Temple and Schur bounds for Ni₄Fe as a bow tie

Site 1 is Fe³⁺ (s = 5/2); sites 2, 3, 4, 5 are Ni²⁺ (s = 1). H = Σ J Sᵢ·Sⱼ over 6 bonds (model values, cm⁻¹):
J = 30 on 1–2, 1–3, 1–5
J = 26 on 1–4
J = 22 on 4–5
J = 18 on 2–3
Bound E(S), the lowest energy of total spin S, and find the ground state's spin.

Bounds are rounded outwards (lower ones down, upper ones up), and the squared elements w and the terms of Schur's sum are rounded up. Errors and differences come from the printed numbers.

With S(…) summing spins, H is H₀ = 18 S₂·S₃ + 22 S₄·S₅ + 30 S₁·S(2,3,4,5) plus V = −4 S₁·S₄. If S(2,3), S(4,5) and S(2,3,4,5) have spins a, b and c, H₀ has Kambe's levels ε = 9 a(a+1) + 11 b(b+1) − 15 c(c+1) + 15 S(S+1) − 211.25. Also −4 S₁·S₄ ≥ −4×(5/2)×1 = −10.

By Weyl, a sector's nth level is at least its nth ε − 10; ρ is this bound for n = 2. Its first Kambe state has ⟨H⟩ = η ≥ E, where each bond of V adds J × projection factors × the dot product of the groups it joins. V's squared elements w to other states follow from 6j symbols, and only nonzero ones are listed. Temple gives E ≥ η − Σw/(ρ − η) if η < ρ. The Schur complement gives E ≥ L if L < ρ and Σ w/(ε − 10 − L) ≤ η − L.

S = 3/2, 16 multiplets: (a, b, c) = (2, 2, 4) at ε = −335, (2, 1, 3) at −259, (1, 2, 3) at −251, (2, 2, 3) at −215, …
  η = −335 − 4×(1/4)×(−25/2) = −322.5, and ρ = −269.
  To (2, 1, 3) at −259: w = 4²×135/224 < 9.643
  To (2, 2, 3) at −215: w = 4²×135/448 < 4.822
  Temple: E ≥ −322.5 − 14.465/53.5 ≥ −322.771.
  Schur: L = −322.729 works, as 9.643/53.729 + 4.822/97.729 ≤ 0.1795 + 0.0494 = 0.2289 ≤ 0.229.

S = 1/2, 9 multiplets: (a, b, c) = (2, 1, 3) at ε = −304, (1, 2, 3) at −296, (2, 2, 3) at −260, (1, 1, 2) at −250, …
  η = −304 − 4×(1/6)×(−10) = −892/3, between −297.3334 and −297.3333, and ρ = −306.
  To (2, 2, 3) at −260: w = 4²×25/18 < 22.23
  To (2, 0, 2) at −236: w = 4²×7/18 < 6.223
  To (2, 1, 2) at −214: w = 4²×7/72 < 1.556
  To (2, 2, 2) at −170: w = 4²×1/72 < 0.2223
  Temple fails, as η ≥ ρ.
  Schur: L = −306.001 works, as 22.23/36.001 + 6.223/60.001 + 1.556/82.001 + 0.2223/126.001 ≤ 0.6175 + 0.1038 + 0.019 + 0.0018 = 0.7421 ≤ 8.6676. Only L < ρ stops L from rising, although V doesn't couple the first state to the second.

Diagonalization certifies −322.688299 ≤ E(3/2) ≤ −322.688298. Errors from that upper end, relative to η − E ≈ −322.5 + 322.688298 = 0.188298, with Schur and Ritz keeping the lowest Kambe states exactly:
  Weyl: ≥ −345 (11849%)
  Temple: ≥ −322.771 (44%)
  1 state: ≥ −322.729 (22%), ≤ −322.5 (100%)
  2 to 3 states: ≥ −322.6974 (4.8%), ≤ −322.639 (26%)
  5 states: ≥ −322.688315 (<0.01%), ≤ −322.68768 (0.33%)
  9 states: ≥ −322.688300 (<0.01%), ≤ −322.688289 (<0.01%)

For other spins Weyl gives E(5/2) ≥ −270 from (2, 2, 4), E(7/2) ≥ −165 from (2, 2, 4), E(9/2) ≥ −30 from (2, 2, 4), and no less for the rest. So S = 3/2 is lowest, by between −306.001 + 322.688298 = 16.687298 and −297.3333 + 322.688299 = 25.354999 cm⁻¹.